An off-centre donor in a parabolic well and a perpendicular magnetic field

The confinement has ω_z = 0.25, and B = 0.2 lies along z. In effective atomic units and without spin, H = ½(p + A)² + 0.03125(z − 0.5)² − 1/r, with A = (−0.1y, 0.1x, 0). Enclose E, the lowest level with L_z = m = −1, in the 3D continuum.

Bounds, including intermediate ones, are rounded outwards (lower ones down, upper ones up), and each ε up to which W ≥ 0 is proved is rounded down. Gaps and percentages come from the printed numbers.

In this sector H = H₀ − 1/r with H₀ = ½p² + 0.005ρ² + 0.03125z² − 0.03125z − 0.0921875, where ρ² = x² + y². Its transverse frequency is 0.1. Its spectrum in the sector starts at E₀ = 2·0.1 + 0.5·0.25 − 0.1 = 0.225.

Dropping the harmonic terms leaves the Coulomb level n = 2, so E ≥ −1/8 − 0.1. By the diamagnetic inequality, 0.485(p + A)² − 1/r ≥ −0.5/0.97. The rest of H is at least 0.0246, so E ≥ −0.4909. The tangent 0.005ρ² ≥ 0.0526 − 0.13875/ρ² turns |m| = 1 into 0.85 and n into 1.85, so dropping the well in z, E ≥ −0.1935. Giving 0.33p² to the attraction puts its level n = 2 at −0.125/0.66. Then H₀ − 0.33p² starts at 0.325·√0.34 − 0.1 ≥ 0.0895. Together, E ≥ −0.0999. From above, the trial function r e^(−λr) with nℓ = 2p has ⟨H⟩ = 0.5λ² − 0.5λ − 0.0921875 + 0.076875/λ², and λ = 0.8 gives E ≤ −0.0520.

To prove E ≥ ε, show that H − ε has no negative eigenvalue. For a share t of the kinetic energy, write H − ε = [t(p² + λ²)/2 − 1/r] + W. The bracket is diagonal in the Sturmians, which are Coulomb functions with the common exponent λ and ⟨1/r⟩ = 1. Its entries are tλn − 1, with n = radial nodes + ℓ + 1, so only the first few are negative. If W ≥ 0, then W ≥ WP(PWP)⁻¹PW for any projector P (Aronszajn), and with P on a few Sturmians that leaves a finite matrix. For one function φ, with w = ⟨s, Wφ⟩ on each Sturmian s, the determinant changes sign, so that one negative eigenvalue is lifted, if ⟨φ, Wφ⟩ + Σw²/(tλn − 1) < 0. Sturmians left out of a table have w = 0.

Take t = 0.515, λ = 0.9 and ε = −0.083. Then H₀ − 0.2575p² starts at 0.325·√0.485 − 0.1 ≥ 0.12633. That is at least ε + tλ²/2 = 0.125575, so W ≥ 0. For the single Sturmian φ with nℓ = 2p,
  Wφ = [0.873/r − 0.4141875 + 0.005ρ² + 0.03125z² − 0.03125z]φ.
The table has each operator's element between s and φ at λ = 1. By scaling, w is their sum with the weights −0.4141875/0.9 ≈ −0.46021, 0.005/0.9³ ≈ 0.0068587, 0.03125/0.9³ ≈ 0.042867 and −0.03125/0.9² ≈ −0.038580, plus 0.873 for s = φ.
s (nℓ) | overlap | ρ² | z² | z | w | tλn − 1 | w²/(tλn − 1)
2p | 2 | 12 | 3 | 0 | 0.1635 | −0.073 | −0.3662
3p | −1 | −18 | −9/2 | 0 | 0.1439 | 0.3905 | 0.05303
3d | 0 | 0 | 0 | 3 | −0.1157 | 0.3905 | 0.03428
4p | 0 | 18√10/5 | 9√10/10 | 0 | 0.2001 | 0.854 | 0.04689
4d | 0 | 0 | 0 | −√6/2 | 0.04725 | 0.854 | 0.002614
4f | 0 | −8√15/5 | 8√15/5 | 0 | 0.2231 | 0.854 | 0.05828
5p | 0 | −6√5/5 | −3√5/10 | 0 | −0.04716 | 1.3175 | 0.001688
5f | 0 | 2√30/5 | −2√30/5 | 0 | −0.07889 | 1.3175 | 0.004724
The last column and ⟨φ, Wφ⟩ = 0.1635 add up to −0.0012 < 0. That lifts the bracket's only negative entry, so E ≥ −0.083.

A mixture φ = Σ c·s does better, at t = 0.44, λ = 1 and ε = −0.081. Then H₀ − 0.22p² starts at 0.325·√0.56 − 0.1 ≥ 0.14320. That covers ε + tλ²/2 = 0.139. With ⟨X⟩ for ⟨s, Xφ⟩ at λ = 1,
  w = ⟨s, Wφ⟩ = 0.56·n·c − 0.5111875⟨1⟩ + 0.005⟨ρ²⟩ + 0.03125⟨z²⟩ − 0.03125⟨z⟩.
s (nℓ) | c | ⟨1⟩ | ⟨ρ²⟩ | ⟨z²⟩ | ⟨z⟩ | w | tλn − 1 | w²/(tλn − 1)
2p | 20 | 44.00 | 306.8 | 68.96 | 3.000 | 3.503 | −0.12 | −102.3
3p | −4 | −30.42 | −510.6 | −108.3 | −4.500 | 3.034 | 0.32 | 28.77
3d | 1 | 3.000 | 24.00 | 18.00 | 68.96 | −1.326 | 0.32 | 5.495
4p | −1 | 2.3246 | 354.96 | 64.246 | 2.8460 | 0.2652 | 0.76 | 0.093
4d | 0 | −1.2247 | −29.394 | −22.045 | −32.105 | 0.7935 | 0.76 | 0.8285
4f | −1 | −4.000 | −214.3 | 124.3 | 6.197 | 2.424 | 0.76 | 7.731
5p | 0 | 2.121 | −69.04 | 0.06042 | −0.6708 | −1.407 | 1.2 | 1.650
5d | 0 | 0 | 15.71 | 11.78 | −5.036 | 0.6041 | 1.2 | 0.30
5f | 0 | 1.4142 | 117.97 | −22.510 | −2.1909 | −0.7680 | 1.2 | 0.49
5g | 0 | 0 | −16.04 | 16.04 | −10.35 | 0.7445 | 1.2 | 0.46
6p | 0 | 0 | −33.715 | −14.975 | 0 | −0.6365 | 1.64 | 0.25
6d | 0 | 0 | −3.207 | −2.405 | 4.378 | −0.2280 | 1.64 | 0.032
6f | 0 | 0 | −13.20 | −31.80 | 0 | −1.060 | 1.64 | 0.6851
6g | 0 | 0 | 5.071 | −5.071 | 3.273 | −0.2354 | 1.64 | 0.034
6h | 0 | 0 | 32.07 | −32.07 | 0 | −0.8418 | 1.64 | 0.43
7p | 0 | 0 | 13.37 | 4.378 | 0 | 0.2037 | 2.08 | 0.020
7f | 0 | 0 | −3.6681 | 11.884 | 0 | 0.3530 | 2.08 | 0.060
7h | 0 | 0 | −9.258 | 9.258 | 0 | 0.2430 | 2.08 | 0.028
Here Σ cw = 53.91 and the last column sums to −54.94. Their total is negative, so E ≥ −0.081.

Now P takes all Sturmians with n ≤ N. The upper bound is Rayleigh–Ritz's in the same shells, with its own λ, and both are checked in interval arithmetic.
N | functions | λ | t | lower | upper | gap/binding | seconds, given λ
2 | 1 | 0.95 | 0.48 | −0.0824 | −0.052 | 0.10 | 0.01
3 | 3 | 1.2 | 0.341 | −0.0820 | −0.066 | 0.053 | 0.01
4 | 6 | 1 | 0.444 | −0.07971 | −0.0766 | 0.010 | 0.01
6 | 15 | 1 | 0.4437 | −0.079455 | −0.07916 | 9.7e-4 | 0.02
8 | 28 | 1.2 | 0.3385 | −0.0794024 | −0.079381 | 7.0e-5 | 0.03
11 | 55 | 1.5 | 0.2344 | −0.07939840 | −0.07939750 | 3.0e-6 | 0.04
15 | 105 | 2 | 0.14 | −0.0793976966 | −0.0793976904 | 2.0e-8 | 0.04
The binding energy obeys 0.3043976904 ≤ E₀ − E ≤ 0.3043976966, and relative gaps use its lower end. The earlier lower bounds fall short of the best upper one by 48% (free atom), 135% (diamagnetic inequality), 37% (tangent), 6.7% (shared kinetic energy), 1.2% (one-function projection) and 0.53% (mixture). For a host like InP (mass 0.08, permittivity 12.5) the energy unit is 13.9 meV, so this level lies about 4.23 meV below E₀ at 1.93 T.

Perturbation theory from −1/8 adds 0.2153 at first order, and −1.109 (ℓ = 1), −39/512 (ℓ = 2) and −0.4586 (ℓ = 3) at second order. Its total, −1.55, is below the best lower bound by 483% of the binding energy.

Keeping only the lowest angular momenta, at N = 8 and the same λ, with t searched afresh:
max ℓ | its weight in ψ at N = 15 (uncertified) | lower | upper
1 | 0.9660 | −0.0817 | −0.063
2 | 0.0149 | −0.0802 | −0.0698
3 | 0.0177 | −0.07946 | −0.0782
4 | 8.6e-4 | −0.079422 | −0.07893
5 | 4.7e-4 | −0.0794034 | −0.079321

At N = 8 and λ = 1.2, a small t leaves more Sturmians with tλn < 1, and a large t makes W ≥ 0 fail sooner:
t | 1/(tλ) | W ≥ 0 is proved up to ε = | lower
0.03 | 27.8 | 0.1984 | none found
0.08 | 10.4 | 0.1541 | none found
0.2 | 4.17 | 0.0466 | −0.07955
0.3385 | 2.46 | −0.0794 | −0.0794024
0.66 | 1.26 | −0.3857 | −0.386

The best Ritz function's moments (uncertified), with the first trial's in brackets, are ⟨1/r⟩ ≈ 0.366 (0.400), ⟨ρ²⟩ ≈ 10.4 (9.38), ⟨z²⟩ ≈ 1.71 (2.34) and ⟨z⟩ ≈ 0.320 (0).

Other levels, bounded the same way:
sector | level | lower | upper | level − E ≥ | ≤
m = 0 | 1 | −0.45731 | −0.45730 | −0.37792 | −0.37790
m = −2 | 1 | 0.00674 | 0.00675 | 0.08613 | 0.08615
m = −3 | 1 | 0.04628 | 0.04629 | 0.12567 | 0.12569

The sector's lowest level of H + gz is concave in g, and its slope is the mean ⟨z⟩. So the chords between lower bounds at ±g and E ≤ −0.0793976904 enclose that mean.
g | lower at g | lower at −g | mean ≥ | ≤
0.009 | −0.0769389452 | −0.0826983536 | 0.273 | 0.367
0.0009 | −0.0791141172 | −0.0796896924 | 0.3150 | 0.3245
0.00009 | −0.0793689601 | −0.0794265172 | 0.3192 | 0.3203